Casimir bounds for Ni₉Mn₃ as a ring of 6 with a dangling site on each vertex

Sites 1, 3, 5, 7…12 are Ni²⁺ (s = 1); sites 2, 4, 6 are Mn²⁺ (s = 5/2). H = Σ J Sᵢ·Sⱼ over 12 bonds (model values, cm⁻¹):
J = 8 on 2–8, 4–10, 6–12
J = 4 on 1–7, 3–9, 5–11
J = 2 on 1–2, 1–6, 2–3, 3–4, 4–5, 5–6
Bound E₀, the lowest of its 4,251,528 energies, by splitting H into solvable pieces.

Bounds, including those in the coupled state's steps, are rounded outwards (lower ones down, upper ones up). Gaps, the slack and its shares come from the printed numbers.

If H is a sum of pieces, E₀ is at least the sum of their lowest eigenvalues. S(A) sums the spins on the sites A, so S(A)² = Σ s(s+1) + 2Σ Sᵢ·Sⱼ. Two such spins of sizes a and b, coupled to c (written a ⊗ b → c), have S(A)·S(B) = [c(c+1) − a(a+1) − b(b+1)]/2. Images are under the 6 symmetries generated by (2 6)(3 5)(8 12)(9 11) and (1 3)(4 6)(7 9)(10 12).

Minimizing each bond, E₀ ≥ −6×2×1×(5/2 + 1) − 3×4×1×(1 + 1) − 3×8×1×(5/2 + 1) = −150. That would need S₁·S(2,6,7) = −2×3.5 − 2 = −9, below its minimum −7.

A star is a site with some of its neighbours. A linear program shares the couplings among stars:
  2 S₁·S(2,7) ≥ −2×1×(7/2 + 1) = −9; likewise S₁·S(6,7), S₃·S(2,9), S₃·S(4,9), S₅·S(4,11) and S₅·S(6,11)
  8 S₂·S₈ ≥ −8×1×(5/2 + 1) = −28; likewise S₄·S₁₀ and S₆·S₁₂
Pairs in several pieces get their full J: 2×2 = 4 on 1–7 (and pairs equivalent by symmetry). So E₀ ≥ −6×9 − 3×28 = −138.

Any state's mean energy bounds E₀ from above. A collinear state with 2, 4, 6, 7, 9, 11 down satisfies every bond and gives −3×20 − 6×5 − 3×4 = −102. In a coupled state Sᵢ acts as gᵢS(A) (projection theorem), with g = 1 at first. Joining A to B adds the energy K times the product S(A)·S(B), where K = Σ J gᵢgⱼ over the bonds between them:
  S₂ with S₈, 5/2 ⊗ 1 → 3/2: product (3.75 − 8.75 − 2)/2 = −3.5, K = 8, energy −28; g scales by (8.75 − 3.5)/3.75 = 7/5 and −2/5.
  S₆ with S₁₂, 5/2 ⊗ 1 → 3/2: product (3.75 − 8.75 − 2)/2 = −3.5, K = 8, energy −28; g scales by (8.75 − 3.5)/3.75 = 7/5 and −2/5.
  S(6,12) with S₇, 3/2 ⊗ 1 → 5/2: product (8.75 − 3.75 − 2)/2 = 1.5, K = 0, energy 0; g scales by (3.75 + 1.5)/8.75 = 3/5 and 2/5.
  S(2,8) with S(6,7,12), 3/2 ⊗ 5/2 → 4: product (20 − 3.75 − 8.75)/2 = 3.75, K = 0, energy 0; g scales by (3.75 + 3.75)/20 = 3/8 and 5/8.
  S₄ with S₁₀, 5/2 ⊗ 1 → 3/2: product (3.75 − 8.75 − 2)/2 = −3.5, K = 8, energy −28; g scales by (8.75 − 3.5)/3.75 = 7/5 and −2/5.
  S₁ with S(2,6,7,8,12), 1 ⊗ 4 → 3: product (12 − 2 − 20)/2 = −5, K = 2×2×(21/40) + 4×(1/4) = 3.1, energy −15.5; g scales by (2 − 5)/12 = −1/4 and 5/4.
  S(4,10) with S₁₁, 3/2 ⊗ 1 → 5/2: product (8.75 − 3.75 − 2)/2 = 1.5, K = 0, energy 0; g scales by (3.75 + 1.5)/8.75 = 3/5 and 2/5.
  S(1,2,6,7,8,12) with S(4,10,11), 3 ⊗ 5/2 → 11/2: product (35.75 − 12 − 8.75)/2 = 7.5, K = 0, energy 0; g scales by (12 + 7.5)/35.75 = 6/11 and 5/11.
  S(1,2,4,6,7,8,10,11,12) with S₅, 11/2 ⊗ 1 → 9/2: product (24.75 − 35.75 − 2)/2 = −6.5, K = 2×(21/55) + 2×(63/176) + 4×(2/11) = 971/440, energy < −14.344; g scales by (35.75 − 6.5)/24.75 = 13/11 and −2/11.
  S(1,2,4…8,10,11,12) with S₉, 9/2 ⊗ 1 → 11/2: product (35.75 − 24.75 − 2)/2 = 4.5, K = 0, energy 0; g scales by (24.75 + 4.5)/35.75 = 9/11 and 2/11.
  S(1,2,4…12) with S₃, 11/2 ⊗ 1 → 9/2: product (24.75 − 35.75 − 2)/2 = −6.5, K = 2×(7371/21296) + 2×(2457/6655) + 4×(2/11) > 2.1579, energy < −14.026.
So E₀ ≤ −3×28 − 15.5 − 14.344 − 14.026 = −127.87, with S = 9/2.

method | certified E₀ | relative gap to −130.66
12 bonds | ≥ −150.00 | 15%
+ 24 stars | ≥ −138.00 | 5.6%
+ mixtures of S(A)², S(B)², S(A)·S(B) on pairs, ≤ 6 connected sites, stars or bicliques (0.1 s) | ≥ −138.00 | 5.6%
SDP, ⟨O†O⟩ ≥ 0 for O linear in the spins (16 moments, <0.1 s) | ≥ −174.60 | 34%
SDP, O quadratic (426 moments, 0.5 s) | ≥ −130.87 | 0.16%
collinear | ≤ −102.00 | 22%
coupled | ≤ −127.87 | 2.1%
matrix-product state (80 multiplets kept, S = 9/2, 2 s) | ≤ −130.66 | 0

Uncertified ⟨Sᵢ·Sⱼ⟩, averaged over images, in the matrix-product state (coupled state in brackets): −2.51 (−2.45) on 1–2, −1.41 (−1.20) on 1–7, −3.48 (−3.50) on 2–8. The last split's slack, −130.66 + 138 = 7.34, divides among its pieces by how far their means in that state (from unrounded correlations) exceed their minima:
piece | mean | minimum | share with images
2 S₁·S(2,7) | −7.85 | −9 | 94%
8 S₂·S₈ | −27.85 | −28 | 6%